The order of the low levels of BeHeH⁵⁺ (line, R = 1 bohr)

Two electrons move in the continuum around fixed nuclei: He, Be and H lie on a line in that order, with spacing R, where R = 1. In atomic units Ĥ = h₁ + h₂ + 1/r₁₂, with h = −∇²/2 − 2/r_He − 4/r_Be − 1/r_H. Energies omit the nuclear repulsion, 4/1 + 8/1 + 2/2 = 13. The point group is C∞v, of whose rotations about the z axis only multiples of 45° are used to sort the states. Levels are numbered 1¹Σ⁺, 2¹Σ⁺, … in each sector. How much of their order can be proved?

Bounds are rounded outwards (lower ones down, upper ones up). Gaps come from the printed numbers.

The states of h below −1.98 are counted by the eigenvalues above 1 of its Birman–Schwinger kernel. Expanding that in 1518 Sturmians, with a bound on the rest, shows that eigenvalue number 15 is at most 0.941, so there are only 14: 6×σ + 3×π + δ. Gaussian orbitals |i⟩ approximate those, and 4×σ + 2×π more allow for correlation. Bounds on their residuals prove h ≥ Σ eᵢ|i⟩⟨i| − 1.98(1 − P), where P projects on all 22. These are the main ones used below, with their radius about the centre of charge, their mean inverse distance from each kind of centre (which shows where they sit) and their e:

orbital | √⟨r²⟩ | ⟨1/r_He⟩ | ⟨1/r_Be⟩ | ⟨1/r_H⟩ | e
1σ | 0.453 | 1.04 | 3.98 | 0.99 | −11.025
2σ | 0.987 | 2.24 | 1.23 | 0.66 | −5.995
3σ | 1.30 | 0.66 | 1.25 | 1.52 | −4.406
1π | 1.10 | 0.86 | 1.19 | 0.75 | −4.318
4σ | 1.5 | 0.92 | 0.85 | 0.79 | −3.076

Without repulsion a configuration has its bare energy, the sum of its e. A state with an electron outside P is only known to lie above −11.025 − 1.98 = −13.005, a ceiling on every bound from these orbitals. Bazley's projection restores part of the repulsion: by Cauchy–Schwarz, 1/r₁₂ is at least the operator that is (Q r₁₂ Q)⁻¹ on a set Q of configurations and 0 elsewhere, so that replacement lowers every level. Here Q holds all 484 products, and the true Ĥ in the same space gives upper bounds (15 s). Each gap is relative to the level's distance below the one-electron ion at −11.023.

level | leading configuration (uncertified) | its bare energy | lower | upper | gap
1¹Σ⁺ | (1σ)² 98% | −11.025 − 11.025 = −22.050 | −19.927 | −19.711 | 2.5%
1³Σ⁺ | 1σ 2σ 99% | −11.025 − 5.995 = −17.020 | −16.041 | −16.021 | 0.40%
2¹Σ⁺ | 1σ 2σ 97% | −11.025 − 5.995 = −17.020 | −15.865 | −15.797 | 1.4%
2³Σ⁺ | 1σ 3σ 98% | −11.025 − 4.406 = −15.431 | −14.541 | −14.519 | 0.63%
3¹Σ⁺ | 1σ 3σ 95% | −11.025 − 4.406 = −15.431 | −14.395 | −14.315 | 2.4%
1³Π | 1σ 1π 98% | −11.025 − 4.318 = −15.343 | −14.369 | −14.340 | 0.87%
1¹Π | 1σ 1π 96% | −11.025 − 4.318 = −15.343 | −14.266 | −14.201 | 2.0%
3³Σ⁺ | 1σ 4σ 97% | −11.025 − 3.076 = −14.101 | −13.372 | −13.331 | 1.8%
4¹Σ⁺ | 1σ 4σ 93% | −11.025 − 3.076 = −14.101 | −13.358 | −13.308 | 2.2%

The same calculation puts every other level at −13.057 or above, so exactly 4·1 + 1·2 + 3·3 + 1·6 = 21 states lie lower, counting each level's spin and spatial degeneracy. The proved order is 1¹Σ⁺ < 1³Σ⁺ < 2¹Σ⁺ < 2³Σ⁺ < {3¹Σ⁺, 1³Π} < 1¹Π < {3³Σ⁺, 4¹Σ⁺}, with overlapping enclosures in braces.

Separate Temple–Lehmann bounds with correlated Gaussians narrow 1¹Σ⁺ to [−19.7242575, −19.7242401], 1³Σ⁺ to [−16.023690, −16.023490], 2¹Σ⁺ to [−15.80565, −15.80531], 3¹Σ⁺ to [−14.33141, −14.33046] and 1³Π to [−14.345860, −14.345235]. That sharpens the order to 1¹Σ⁺ < 1³Σ⁺ < 2¹Σ⁺ < 2³Σ⁺ < 1³Π < 3¹Σ⁺ < 1¹Π < {3³Σ⁺, 4¹Σ⁺}.

Where one configuration makes up at least half of both a triplet and a singlet of the same symmetry, the best of these enclosures test Hund's rule. The means are those of the pure configuration in each spin:

configuration | levels | ⟨r₁₂⟩ | ⟨1/r₁₂⟩ | singlet − triplet | lower level
1σ 2σ | 1³Σ⁺, 2¹Σ⁺ | 1.12, 1.02 | 1.02, 1.27 | [0.217840, 0.218380] | triplet
1σ 3σ | 2³Σ⁺, 3¹Σ⁺ | 1.24, 1.20 | 0.939, 1.18 | [0.18759, 0.21054] | triplet
1σ 1π | 1³Π, 1¹Π | 1.14, 1.05 | 1.04, 1.25 | [0.079235, 0.144860] | triplet
1σ 4σ | 3³Σ⁺, 4¹Σ⁺ | 1.48, 1.47 | 0.791, 0.842 | [−0.027, 0.064] | undecided